One electron on the bare nuclei of C₄H₆N₂S (SMILES CSc1ncc[nH]1)

The 13 nuclei of C₄H₆N₂S are fixed by this idealized Z-matrix, in bohr and degrees:
C1
S2 C1 3.4
C3 S2 3.25 C1 100
N4 C3 2.5 S2 128 C1 0
C5 N4 2.6 C3 105 S2 180
C6 C5 2.6 N4 111 C3 0
N7 C6 2.6 C5 105 N4 0
H8 C1 2.05 S2 111 C3 −60
H9 C1 2.05 S2 111 C3 60
H10 C1 2.05 S2 109 C3 180
H11 C5 2.05 N4 121 C3 180
H12 C6 2.05 C5 133 N4 180
H13 N7 1.9 C3 125 S2 0
One nonrelativistic electron in ℝ³ has H = −½Δ − Σ Zᵢ/rᵢ in atomic units. We enclose the deepest levels of this ion, C₄H₆N₂S⁵⁹⁺.

Bounds are rounded outwards (lower ones down, upper ones up). Percentages come from the printed numbers.

Near a nucleus Z, the other 12 attract by Φ + U₁ + U₂ + …, where the multipole Uₗ has the angular mean square (Mₗrˡ)²/(2l+1), so M₁ is the field. Its 1s level should be near e = −Z²/2 − Φ. Distances are shown rounded, but all sums use them unrounded.
S2: Φ = 6/3.4 + 6/3.25 + 7/5.18 + 6/7.25 + 6/7.28 + 7/5.07 + 2×1/4.56 + 1/4.51 + 1/9.10 + 1/9.08 + 1/5.46 ≈ 9.058, so e ≈ −137.058. The fields, 0.57 from C3, 0.52 from C1, 0.27 from N7, 0.26 from N4 and 8 more, combine to M₁ = 1.34; M₂ = 0.273 and M₃ = 0.092.

Cutting space into disjoint balls and their exterior, with Neumann conditions, lowers every level. For a nucleus alone in a ball of radius d, the slopes of hydrogen's regular s and p solutions at Zd give floors, in units of Z²: S (d = 0.9) has its first two levels above −0.501×256 and −0.127×256; N (d = 0.7) has no level under −0.508×49; C (d = 0.7) has no level under −0.522×36; H (d = 0.6) has no level under −2.557. In S2's ball the others attract by at most Σ Z/(distance − 0.9) ≈ 6/2.5 + 6/2.35 + 7/4.28 + 6/6.35 + 6/6.38 + 7/4.17 + 2×1/3.66 + 1/3.61 + 1/8.20 + 1/8.18 + 1/4.56, which rounds up to 11.5. The exterior's potential is harmonic, so it is lowest on some ball's surface. For each ball, here are that attraction, the floors under its first two levels, and the floor under the potential on its surface.
ball | others | first | second | surface
C1 | 13.9 | −32.7 | – | −22.5
S2 | 11.5 | −139.8 | −44.1 | −29.3
C3 | 20.1 | −38.9 | – | −28.7
N4 | 16.3 | −41.2 | – | −26.3
C5 | 15.6 | −34.4 | – | −24.2
C6 | 15.4 | −34.2 | – | −24.0
N7 | 16.4 | −41.3 | – | −26.4
H13 (the worst H) | 16.1 | −18.7 | – | −17.8
So at most one level lies under ρ = −44.1, set by S2's second level, and the ground energy is at least −139.8, against −1800 for the united atom. The balls tried give no ρ a full hartree above the 1s levels of C and N, so those aren't enclosed.

With that count, Temple's lower bound lies about σ²/(−44.1 − e) under the energy of a trial function with variance σ². A plain 1s has σ² ≈ M₁²/Z² + 9M₂²/2Z⁴ + 45M₃²/Z⁶. The factor 1 + Σ Uₗ(1/(lZ²) + r/((l+1)Z)), over l ≤ L, cancels those multipoles and gains about 9M₁²/4Z⁴ + 15M₂²/2Z⁶ + 525M₃²/8Z⁸.
S2: σ² ≈ 1.34²/256 + 0.273²/14564 + 0.092²/372827 ≈ 0.0070, and with every remainder bounded it is at most 0.0071, costing 0.0071/93.0 = 7.6×10⁻⁵. Polarizing gains 6.2×10⁻⁵ + 3.3×10⁻⁸ + 1.3×10⁻¹⁰, and leaves σ² ≤ 5.5×10⁻⁶, 5.2×10⁻⁸, 2.8×10⁻⁸ for L = 1, 2, 3.

Temple's and Ritz's bounds take 0.1 s of interval arithmetic. The table has the level's enclosure without polarization, its widths before rounding as L grows, and the best enclosure.
level | near | L=0 | widths at L=1, 2, 3 | best | width/Φ
1 | S2 | [−137.058378, −137.058301] | 6×10⁻⁸, 5×10⁻¹⁰, 3×10⁻¹⁰ | [−137.058363513, −137.058363511] | 2×10⁻⁸%

To more digits S2's e is in [−137.0583016, −137.0583015], so level 1 lies between 6.19×10⁻⁵ and 6.21×10⁻⁵ below it. The balls' −139.8 was 2.0% too low.